Weighted cluster bounds for the Hubbard model on the two-leg ladder at n = 1

Spin-½ electrons move on an infinite one-dimensional lattice with sites A and B in each cell. Each cell's bonds, with the far end's cell offset in brackets, are of two types:
  α (legs): A–A(1), B–B(1), with t = 1
  β (rungs): A–B, with t = 0.7
Each site has three bonds.

  H = −Σ_bonds t T_ij + Σ_sites (U/2) q_i²,

with T_ij = Σ_σ (c†_iσ c_jσ + h.c.) and q_i = n_i − 1. Here U = 12. There is n = 1 electron per site, and e is the ground-state energy per site. How well do clusters of 2 to 8 sites, and stars, bound e from below?

Bounds are rounded outwards (lower ones down, upper ones up), and levels are rounded down unless marked “about”. Unless stated otherwise, gaps and percentages come from the printed numbers.

Single bonds. Sharing each site's terms equally among its bonds writes H as a sum of two-site operators h.
  α, 2 per cell: h = −T_12 + 2(q_1² + q_2²). Its covalent and even ionic singlets form [[0, −2], [−2, 4]]. With N = 0 to 4 electrons the lowest levels are 4, 1, 2 − 2√2 ≥ −0.8285, 1 and 4.
  β, 1 per cell: h = −0.7 T_12 + 2(q_1² + q_2²). Its covalent and even ionic singlets form [[0, −1.4], [−1.4, 4]]. The levels are 4, 1.3, 2 − 0.2√149 ≥ −0.4414, 1.3 and 4.
The minima add, so e ≥ [2 × (−0.8285) − 0.4414]/2 = −1.0492.

Stars. Give each site its own terms and half of each of its bonds. Its neighbours then enter through a single orbital 2, with hopping ½√(Σt²).
  Σt² = 2 × 1² + 0.7², so h = −√0.6225 T_12 + 6 q_1², with lowest levels 6, −0.1021, 3 − 0.1√1149 ≥ −0.3897, −0.1021 and 6 for N = 0 to 4.
So e ≥ 2 × (−0.3897)/2 = −0.3897.

Upper bounds come from trial states. Uncorrelated sites, filled at random so as to minimize just the on-site terms, have energy 0. A Hartree–Fock state in a doubled cell (local spins up to 0.48, hardly any net spin) gives e ≤ −0.2041. Matrix-product states of bond dimension 16, 40 and 100 give e ≤ −0.2457, −0.2538 and −0.2550. A gap is the distance from a lower bound to −0.2550, relative to the energy 0.2550 gained over the uncorrelated sites.

Anderson's clusters. Averaging a ground state over the lattice's symmetries keeps its energy and gives equivalent terms equal means. All sites are equivalent. So if a cluster operator h has the same total coefficient, for each type of term, as one cell of H, then 2e = ⟨h⟩, which is at least the lowest level λ of h over all sectors of particle number and Sᶻ. Particle–hole symmetry makes a chemical potential unnecessary. A cluster's means refer to the lowest state of h, or to a mixture if there are several. The table gives the lower bound on e when each total is shared equally, and when the shares are optimized. Sites are named by position, so B1 is site B of cell 1.
row | sites | shape | bonds | largest sector | equal weights | optimized | gap | seconds
(a) | A0 B0 A1 | path | 1α 1β | 9 | −0.8613 | −0.6457 | 153% | <0.1
(b) | A0 B0 A1 B1 | 4-ring | 2α 2β | 36 | −0.6185 | −0.6185 | 143% | <0.1
(c) | A0 A1 B1 A2 | star | 2α 1β | 36 | −0.5167 | −0.3404 | 33% | <0.1
(d) | A0 B0 A1 B1 A2 | 4-ring, one dangling site | 3α 2β | 100 | −0.4562 | −0.3291 | 29% | 0.1
(e) | A0 B0 A1 B1 A2 B2 | two 4-rings | 4α 3β | 400 | −0.3923 | −0.3104 | 22% | 0.2
(f) | A0 B0 A1 B1 A2 B2 A3 | two 4-rings, one dangling site | 5α 3β | 1225 | −0.3707 | −0.2867 | 12% | 2
(g) | A0 B0 A1 B1 A2 B2 A3 B3 | three 4-rings | 6α 4β | 4900 | −0.3557 | −0.2772 | 8.7% | 3
Optimized, (c) with 4 sites beats every equal-weight row. At equal size, optimized (c) beats (b) despite having fewer bonds.

Number the sites as listed, from 1. Row (a) has bonds α 13, β 12. Its optimized weights round to
  h = −2 T_13 − 0.7 T_12 + 9.06 q_1² − 0.01 q_2² + 2.95 q_3².
With 0, 1, 2, … electrons the lowest levels are about 12.00, 2.30, −1.293, −1.291, −1.293, 2.30, 12.00. The proved minimum gives e ≥ −1.2932/2 = −0.6466. A separate certificate, not shown, has less rounded coefficients, and its own minimum over all particle numbers gives −0.6457.

Row (d) has bonds α 13 24 35, β 12 34. Its optimized weights round to
  h = −1.02 T_13 − 0.05 T_24 − 0.93 T_35 − 0.09 T_12 − 0.61 T_34 + 1.19 q_1² − 0.02 q_2² + 9.87 q_3² + 0.36 q_4² + 0.6 q_5².
The levels are about 12.00, 1.88, 0.32, −0.30, −0.659, −0.658, −0.659, −0.30, 0.32, 1.88, 12.00. The proved minimum gives e ≥ −0.6594/2 = −0.3297. A separate certificate with less rounded coefficients gives −0.3291.

Row (e) has bonds α 13 24 35 46, β 12 34 56. Its optimized weights round to
  h = −2(T_13 + T_24 + T_35 + T_46)/4 − 0.08(T_12 + T_56)/2 − 0.62 T_34 + 1.44(q_1² + q_2² + q_5² + q_6²)/4 + 10.56(q_3² + q_4²)/2.
The levels are about 12.00, 6.01, 1.09, 0.53, −0.02, −0.34, −0.621, −0.34, −0.02, 0.53, 1.09, 6.01, 12.00. The proved minimum gives e ≥ −0.6209/2 ≥ −0.3105. A separate certificate with less rounded coefficients gives −0.3104.

Row (g) has bonds α 13 24 35 46 57 68, β 12 34 56 78. In its certificate, h is the sum over rows of the coefficient times the average of the operators.
operators | equal share | mean at equal shares (uncertified) | optimized coefficient, rounded
T_ij on α bonds, total −2:
  T_13, T_24, T_57, T_68 | 2/3 | 0.72 | −1
  T_35, T_46 | 1/3 | 0.42 | −1
T_ij on β bonds, total −0.7:
  T_12, T_78 | 1/2 | 0.16 | −0.03
  T_34, T_56 | 1/2 | 0.14 | −0.67
q_i², total 12:
  q_1², q_2², q_7², q_8² | 1/2 | 0.04 | 0.25
  q_3², q_4², q_5², q_6² | 1/2 | 0.06 | 11.75
The levels are about 12.00, 8.21, 4.79, 2.20, −0.22, −0.31, −0.41, −0.48, −0.554, −0.48, −0.41, −0.31, −0.22, 2.20, 4.79, 8.21, 12.00. The proved minimum gives e ≥ −0.5545/2 ≥ −0.2773. A separate certificate with less rounded coefficients gives −0.2772. Equal weights let ⟨T_13⟩ exceed ⟨T_35⟩ by 0.30, and the optimum brings both to about 0.49.

Reweighting (g) gains 0.0785, or 78% of its gap at equal weights. By the unrounded bounds of separate runs, reweighting only q_i² gives 16% of that gain and only T_ij gives 10%.

The gap 0.0222 of (g) splits among the terms of H by the difference of their uncertified means:
term | coefficient per site | mean in the bound | in the best trial state | part of the gap
T_ij on α bonds | −1 | 0.4862 | 0.4172 | 0.069
T_ij on β bonds | −0.35 | 0.1807 | 0.2154 | −0.012
q_i² | 6 | 0.0454 | 0.0396 | −0.035

Result: −0.2772 ≤ e ≤ −0.2550, a gap of 8.7%. The lower bound comes from the separate certificate for row (g). The best mean-field energy found, −0.2041, is too high by 0.0509 to 0.0731.